Temple and Lehmann bounds for a Coulomb potential with an exponential well in two dimensions, |m| = 1

In the continuum in two dimensions, H = −½∇² + V(r) in atomic units, with V(r) = −1/r − 0.5e^(−r). Bound the lowest level E with |m| = 1, using N-term polynomials in r times r^(3/2) e^(−0.8r) or in r² times r^(3/2) e^(−0.15r²) as reduced radial functions. Errors are relative to the binding energy.

Bounds are rounded outwards (lower ones down, upper ones up), and Temple's parameter ρ is rounded down. Errors and the gap come from the printed numbers.

Temple's bound, E ≥ ⟨H⟩ − σ²/(ρ − ⟨H⟩) with σ² = ⟨H²⟩ − ⟨H⟩², follows from (H − E)(H − ρ) ≥ 0. It needs a ρ above ⟨H⟩ and no higher than the rest of this sector's spectrum. Interval arithmetic shows V ≥ −1.185/r. That Coulomb potential, a constant plus ½[−b/r] with b = 2.37, adds ½[−b²/(2n + 3)²] to that constant for n nodes. It therefore has its second level at ½[−(2.37/5)²] ≈ −0.1123, so take ρ = −0.113. For reference, node counting gives −0.285141441 < E < −0.285141440. The tables give the N-term Ritz upper bound, that state's variance and Temple bound, and Lehmann's lower bound. Brackets give errors from the middle of the node count's interval.

For u = r^(3/2) e^(−0.8r), Hu/u = 0.2/r − 0.32 − 0.5e^(−r). ⟨1/r⟩ = 8/15 ≈ 0.5333333 and ⟨e^(−r)⟩ = 4096/28561 ≈ 0.1434123, so ⟨H⟩ ≈ −0.2850395. The square is 0.04/r² − 0.128/r + 0.1024 − 0.2e^(−r)/r + 0.32e^(−r) + 0.25e^(−2r), so ⟨H²⟩ ≈ 0.01706667 − 0.06826667 + 0.10240000 − 0.02485814 + 0.04589195 + 0.00975461 ≈ 0.08198842 and σ² ≈ 0.00074090. Temple subtracts 0.00074090/0.17204 ≈ 0.004307.
With u normalized and ru added, the matrices of 1, H and H² are S ≈ [[1, 2.5], [2.5, 7.8125]], H ≈ [[−0.28504, −0.710317], [−0.710317, −1.71215]] and G ≈ [[0.0819884, 0.195279], [0.195279, 0.665313]]. From the unrounded entries, Ritz's equation is λ² + 0.24795753λ − 0.010573160 ≈ 0. Lehmann's bound, the best Temple bound in the span, is the root below ρ of det(G − ρH − λ(H − ρS)), here λ² − 0.59603881λ − 0.25427458 ≈ 0.
N | Ritz | its σ² | its Temple bound | Lehmann
1 | −0.28503 (0.039%) | 0.000741 | −0.2894 (1.5%) | −0.2894 (1.5%)
2 | −0.285049 (0.032%) | 0.000824 | −0.2899 (1.7%) | −0.2878 (0.93%)
3 | −0.285053 (0.031%) | 0.000733 | −0.2894 (1.5%) | −0.2868 (0.58%)
4 | −0.285100 (0.015%) | 0.000354 | −0.2872 (0.72%) | −0.28572 (0.20%)
6 | −0.2851378 (0.0013%) | 0.0000363 | −0.28535 (0.073%) | −0.285186 (0.016%)
8 | −0.28514127 (0.000060%) | 1.586×10⁻⁶ | −0.2851505 (0.0032%) | −0.2851429 (0.00051%)
At N = 8 (40 ms), the Ritz state's innermost 1% of probability carries 78% of σ², and its outermost 1% carries 2%. The node count's ρ = −0.09 would take Lehmann's bound to −0.2851426 (0.00041%).

For u = r^(3/2) e^(−0.15r²), Hu/u = −1/r + 0.6 − 0.045r² − 0.5e^(−r). ⟨1/r⟩ = √30 √π/20 ≈ 0.485406, ⟨r²⟩ = 20/3 ≈ 6.66667 and ⟨e^(−r)⟩ ≈ 0.124539, so ⟨H⟩ ≈ −0.247676. The square is 1/r² − 1.2/r + 0.36 + 0.09r − 0.054r² + 0.002025r⁴ + e^(−r)/r − 0.6e^(−r) + 0.045r²e^(−r) + 0.25e^(−2r), so ⟨H²⟩ ≈ 0.300000 − 0.582488 + 0.360000 + 0.218433 − 0.360000 + 0.135000 + 0.085872 − 0.074723 + 0.020727 + 0.006606 ≈ 0.109427 and σ² ≈ 0.048084. Temple subtracts 0.048084/0.13468 ≈ 0.3570.
Adding r²u gives S ≈ [[1, 6.66667], [6.66667, 66.6667]], H ≈ [[−0.247676, −1.65733], [−1.65733, −8.29436]] and G ≈ [[0.109427, 0.590133], [0.590133, 5.47896]]. From the unrounded entries, Ritz's equation is λ² + 0.121876λ − 0.0311593 ≈ 0. Lehmann's is λ² + 0.0765658λ − 0.290443 ≈ 0.
N | Ritz | its σ² | its Temple bound | Lehmann
1 | −0.2476 (13%) | 0.0481 | −0.605 (112%) | −0.605 (112%)
2 | −0.2476 (13%) | 0.0479 | −0.604 (112%) | −0.579 (103%)
3 | −0.272 (4.6%) | 0.0360 | −0.499 (75%) | −0.434 (52%)
4 | −0.2729 (4.3%) | 0.0363 | −0.500 (75%) | −0.432 (52%)
6 | −0.2790 (2.2%) | 0.0303 | −0.462 (62%) | −0.390 (37%)
8 | −0.2814 (1.3%) | 0.0261 | −0.437 (53%) | −0.369 (29%)
At N = 8 (1.2 s), the Ritz state's innermost 1% of probability carries 73% of σ², and its outermost 1% carries 2%.

With ρ = −0.113, the tables give at best −0.2851429 ≤ E ≤ −0.28514127, a gap of 0.00057%.